Concavity in a coupling for hard-core bosons on a graph of five sites and five bonds

The bonds ⟨ij⟩ are 1–2, 2–3, 2–4, 2–5, 4–5. N bosons, at most one to a site, have H = Σ [V nᵢnⱼ − t(bᵢ†bⱼ + bⱼ†bᵢ)]. Bound the lowest eigenvalue E(V) over the whole range given, and at its midpoint the ground-state mean O of dH/dV, which is Σ nᵢnⱼ.
  (a) N = 2; t = 2; 1 ≤ V ≤ 5
  (b) N = 2; t = 1 on 1–2, 2–3 and 2 elsewhere; 0 ≤ V ≤ 4
  (c) N = 2; t = 3; −2 ≤ V ≤ 0
  (d) N = 2; t = 1; −1 ≤ V ≤ 3

Bounds are rounded outwards (lower ones down, upper ones up). Percentages come from the rounded numbers as printed.

(a) No off-diagonal element is positive, so by Perron–Frobenius some ground state is nonnegative and has every symmetry. Up to the site permutations (1 3) and (4 5), the amplitudes (with their weights) are ψ₁ on 11000 (2), ψ₂ on 10100 (1), ψ₃ on 10010 (4), ψ₄ on 01010 (2), ψ₅ on 00011 (1). The weight w counts the configurations that share an amplitude. H is symmetric for the squared norm Σ wψ², and ⟨H⟩ = Σ wψ(Hψ)/Σ wψ². On the amplitudes, H acts as
  (Hψ)₁ = Vψ₁ − 2ψ₂ − 4ψ₃
  (Hψ)₂ = −4ψ₁
  (Hψ)₃ = −2ψ₁ − 2ψ₃ − 2ψ₄
  (Hψ)₄ = −4ψ₃ + (−2 + V)ψ₄ − 2ψ₅
  (Hψ)₅ = −4ψ₄ + Vψ₅

For any positive ψ, the lowest level is a weighted average of the entry-by-entry ratios Hψ/ψ, as the overlap of ψ with that nonnegative ground state shows. So the least ratio is a lower bound (Barta). Barta's bound at the two ends:
  at V = 1, ψ = (30, 21, 40, 45, 27) gives Hψ = (−172, −120, −230, −259, −153) and E ≥ −259/45 ≥ −5.76
  at V = 5, ψ = (20, 19, 37, 23, 10) gives Hψ = (−86, −80, −160, −99, −42) and E ≥ −160/37 ≥ −4.33
A minimum of linear functions is concave, so in between E lies above the chord through these bounds: E ≥ −6.1175 + 0.3575V.

The trial state (10, 8, 15, 12, 6) gives
  E ≤ [−1520 − 320 − 4440 − 2304 − 288 + (200 + 288 + 36)V]/(200 + 64 + 900 + 288 + 36) = (−8872 + 524V)/1488,
so −5.045 ≤ E(3) ≤ −4.9. The midpoint's ground state is a trial state at both ends, so E(midpoint ± s) ≤ E(midpoint) ± sO. Thus (−4.33 + 4.9)/2 ≤ O ≤ (−4.9 + 5.76)/2, or 0.285 ≤ O ≤ 0.430. Numerically (uncertified) E(3) ≈ −4.908 and O ≈ 0.352, so the range is 41% of |O|.

(b) Now
  (Hψ)₁ = Vψ₁ − ψ₂ − 4ψ₃
  (Hψ)₂ = −2ψ₁
  (Hψ)₃ = −2ψ₁ − 2ψ₃ − ψ₄
  (Hψ)₄ = −2ψ₃ + (−2 + V)ψ₄ − 2ψ₅
  (Hψ)₅ = −4ψ₄ + Vψ₅

Barta's bound at the two ends:
  at V = 0, ψ = (37, 15, 43, 58, 46) gives Hψ = (−187, −74, −218, −294, −232) and E ≥ −218/43 ≥ −5.07
  at V = 4, ψ = (28, 16, 49, 22, 12) gives Hψ = (−100, −56, −176, −78, −40) and E ≥ −176/49 ≥ −3.60
The chord gives E ≥ −5.07 + 0.3675V.

The trial state (10, 5, 14, 10, 7) gives
  E ≤ [−1220 − 100 − 3248 − 1240 − 280 + (200 + 200 + 49)V]/(200 + 25 + 784 + 200 + 49) = (−6088 + 449V)/1258,
so −4.335 ≤ E(2) ≤ −4.12. The ends then give (−3.6 + 4.12)/2 ≤ O ≤ (−4.12 + 5.07)/2, or 0.260 ≤ O ≤ 0.475. Numerically E(2) ≈ −4.127 and O ≈ 0.351, so the range is 61% of |O|.

(c) Now
  (Hψ)₁ = Vψ₁ − 3ψ₂ − 6ψ₃
  (Hψ)₂ = −6ψ₁
  (Hψ)₃ = −3ψ₁ − 3ψ₃ − 3ψ₄
  (Hψ)₄ = −6ψ₃ + (−3 + V)ψ₄ − 3ψ₅
  (Hψ)₅ = −6ψ₄ + Vψ₅

Barta's bound at the two ends:
  at V = −2, ψ = (27, 16, 31, 52, 36) gives Hψ = (−288, −162, −330, −554, −384) and E ≥ −32/3 ≥ −10.67
  at V = 0, ψ = (17, 11, 21, 28, 18) gives Hψ = (−159, −102, −198, −264, −168) and E ≥ −66/7 ≥ −9.43
The chord gives E ≥ −9.43 + 0.62V.

The trial state (5, 3, 6, 9, 6) gives
  E ≤ [−450 − 90 − 1440 − 1458 − 324 + (50 + 162 + 36)V]/(50 + 9 + 144 + 162 + 36) = (−3762 + 248V)/401,
so −10.050 ≤ E(−1) ≤ −10. The ends then give (−9.43 + 10) ≤ O ≤ (−10 + 10.67), or 0.570 ≤ O ≤ 0.670. Numerically E(−1) ≈ −10.000 and O ≈ 0.618, so the range is 16% of |O|.

(d) Now
  (Hψ)₁ = Vψ₁ − ψ₂ − 2ψ₃
  (Hψ)₂ = −2ψ₁
  (Hψ)₃ = −ψ₁ − ψ₃ − ψ₄
  (Hψ)₄ = −2ψ₃ + (−1 + V)ψ₄ − ψ₅
  (Hψ)₅ = −2ψ₄ + Vψ₅

Barta's bound at the two ends:
  at V = −1, ψ = (17, 9, 19, 36, 26) gives Hψ = (−64, −34, −72, −136, −98) and E ≥ −72/19 ≥ −3.79
  at V = 3, ψ = (20, 20, 40, 22, 9) gives Hψ = (−40, −40, −82, −45, −17) and E ≥ −2.05
The chord gives E ≥ −3.355 + 0.435V.

The trial state (9, 7, 13, 12, 7) gives
  E ≤ [−594 − 126 − 1768 − 1080 − 168 + (162 + 288 + 49)V]/(162 + 49 + 676 + 288 + 49) = (−3736 + 499V)/1224,
so −2.920 ≤ E(1) ≤ −2.64. The ends then give (−2.05 + 2.64)/2 ≤ O ≤ (−2.64 + 3.79)/2, or 0.295 ≤ O ≤ 0.575. Numerically E(1) ≈ −2.646 and O ≈ 0.417, so the range is 67% of |O|.